A moment hierarchy for spins 1/2 on a tube of 4 stacked hexagons

All 24 sites have spin s = 1/2. H = Σ J Sᵢ·Sⱼ over 42 bonds:
J = 1 on the path 1–2–…–6, the path 7–8–…–12, the path 13–14–…–18, the path 19–20–…–24, 1–6, 1–7, 2–8, 3–9, 4–10, 5–11, 6–12, 7–12, 7–13, 8–14, 9–15, 10–16, 11–17, 12–18, 13–18, 13–19, 14–20, 15–21, 16–22, 17–23, 18–24, 19–24
It has 1.7×10⁷ states and 24 site symmetries. Enclose its ground-state energy E₀.

Bounds are rounded outwards (lower ones down, upper ones up). Gaps and percentages come from the printed bounds.

Luttinger–Tisza. As a matrix, J + diag(μ) ⪰ 0 for μ = 3 on {1…6,19…24} and 4 on {7…18}. Then H + ½Σ μSᵢ² is a sum of squares, and E₀ ≥ −½Σ μ s(s+1) = −½(12×3×0.75 + 12×4×0.75) ≥ −31.500. With s² instead, unentangled states have ⟨H⟩ ≥ −10.500.

Or split H into solvable pieces and their symmetry images, and add up the minima. S(A) sums the spins on the sites A:
  0.5 S₇·S(1,8,12,13) ≥ −0.5×(1/2)×(2 + 1) = −0.75 [12 images]
  0.5 S₁·S(2,6,7) ≥ −0.5×(1/2)×(3/2 + 1) = −0.625 [12 images]
Pairs in several pieces get their full J: 2×0.5 = 1 on 1–2, 1–7, 7–8, 7–13 (and pairs equivalent by symmetry). So E₀ ≥ −12×0.75 − 12×0.625 = −16.5. Luttinger–Tisza's optimum would make 0.5 S₇·S(1,8,12,13) ≈ −1.50, below its minimum.

Singlets on 1–7, 2–8, 3–9, 4–10, 5–11, 6–12, 13–19, 14–20, 15–21, 16–22, 17–23, 18–24 give E₀ ≤ −12×0.75 = −9.

Matrix-product states of spin 0 keeping 10, 30, 100 and 300 multiplets (7 s) certify E₀ ≤ −14.820, −15.012, −15.025 and −15.025. From below, minimize ⟨H⟩ over moments that obey ⟨O†O⟩ ≥ 0 for O in a growing span of operators, and two commutator conditions that any ground state meets. Quadratics are Sᵢ·Sⱼ, Sᵢ×Sⱼ and the symmetric traceless tensors SᵢᵃSⱼᵇ. Gaps are relative to the best trial energy, −15.025:
  the identity and the 24 spins, which is Luttinger–Tisza with the best μ (22 moments, <0.1 s): E₀ ≥ −31.500, gap 110%
  + quadratics on the 42 bonds (160 moments, 0.2 s): E₀ ≥ −15.674, gap 4.3%
  + quadratics on 114 pairs within distance 2 (717 moments, 1 s): E₀ ≥ −15.501, gap 3.2%
  + quadratics on all 276 pairs (1514 moments, 10 s): E₀ ≥ −15.329, gap 2.0%
  + ⟨[H, Sᵢ·Sⱼ×Sₖ]⟩ = 0 (1514 moments, 9 s): E₀ ≥ −15.307, gap 1.9%
  + ⟨[O†, [H, O]]⟩ ≥ 0 (1514 moments, 31 s): E₀ ≥ −15.209, gap 1.2%
  + Sᵢ(Sⱼ·Sₖ) and Sᵢ·Sⱼ×Sₖ on connected sites (4147 moments, 76 s): E₀ ≥ −15.085, gap 0.40%
So −0.6286 ≤ E₀/24 ≤ −0.6260. Entanglement gains at least −10.5 + 15.025 = 4.525, and the enclosure's width, 0.06, is 1.3% of that.

The quadratics gain 16.171 in reaching −15.329. That bound falls to −15.424 (under 1% of the gain lost) without Sᵢ·Sⱼ, falls to −15.382 (under 1% of the gain lost) without Sᵢ×Sⱼ and falls to −15.339 (under 1% of the gain lost) without the tensors.

Uncertified mean ⟨Sᵢ·Sⱼ⟩ in the last relaxation (trial state in brackets), for 120 of the 276 pairs:
  distance 1: −0.386 (−0.384) on 12 pairs like 1–2, −0.376 (−0.375) on 12 pairs like 1–7, −0.338 (−0.337) on 12 pairs like 7–8, −0.315 (−0.313) on 6 pairs like 7–13
  distance 2: 0.190 (0.188) on 12 pairs like 1–3, 0.212 (0.212) on 24 pairs like 1–8, 0.170 (0.171) on 12 pairs like 1–13
  distance 3: −0.184 (−0.181) on 6 pairs like 1–4
  distance 4: 0.157 (0.157) on 12 pairs like 1–10
  distance 5: −0.139 (−0.142) on 12 pairs like 1–16
The pieces' gap of 9.8% arises as the trial state's unrounded correlations give 0.5 S₇·S(1,8,12,13) ≈ −0.68 against −0.75 and 0.5 S₁·S(2,6,7) ≈ −0.57 against −0.625.

With ⟨H⟩ at most the trial energy, quadratics and commutators certify that in any ground state ⟨Sᵢ·Sⱼ⟩, averaged over the 6 pairs like 7–13, is in [−0.382, −0.227], out of [−0.75, 0.25]. Likewise S(S+1) ≤ 1.4, so the total spin is 0. As no loop is frustrated, Lieb–Mattis agrees.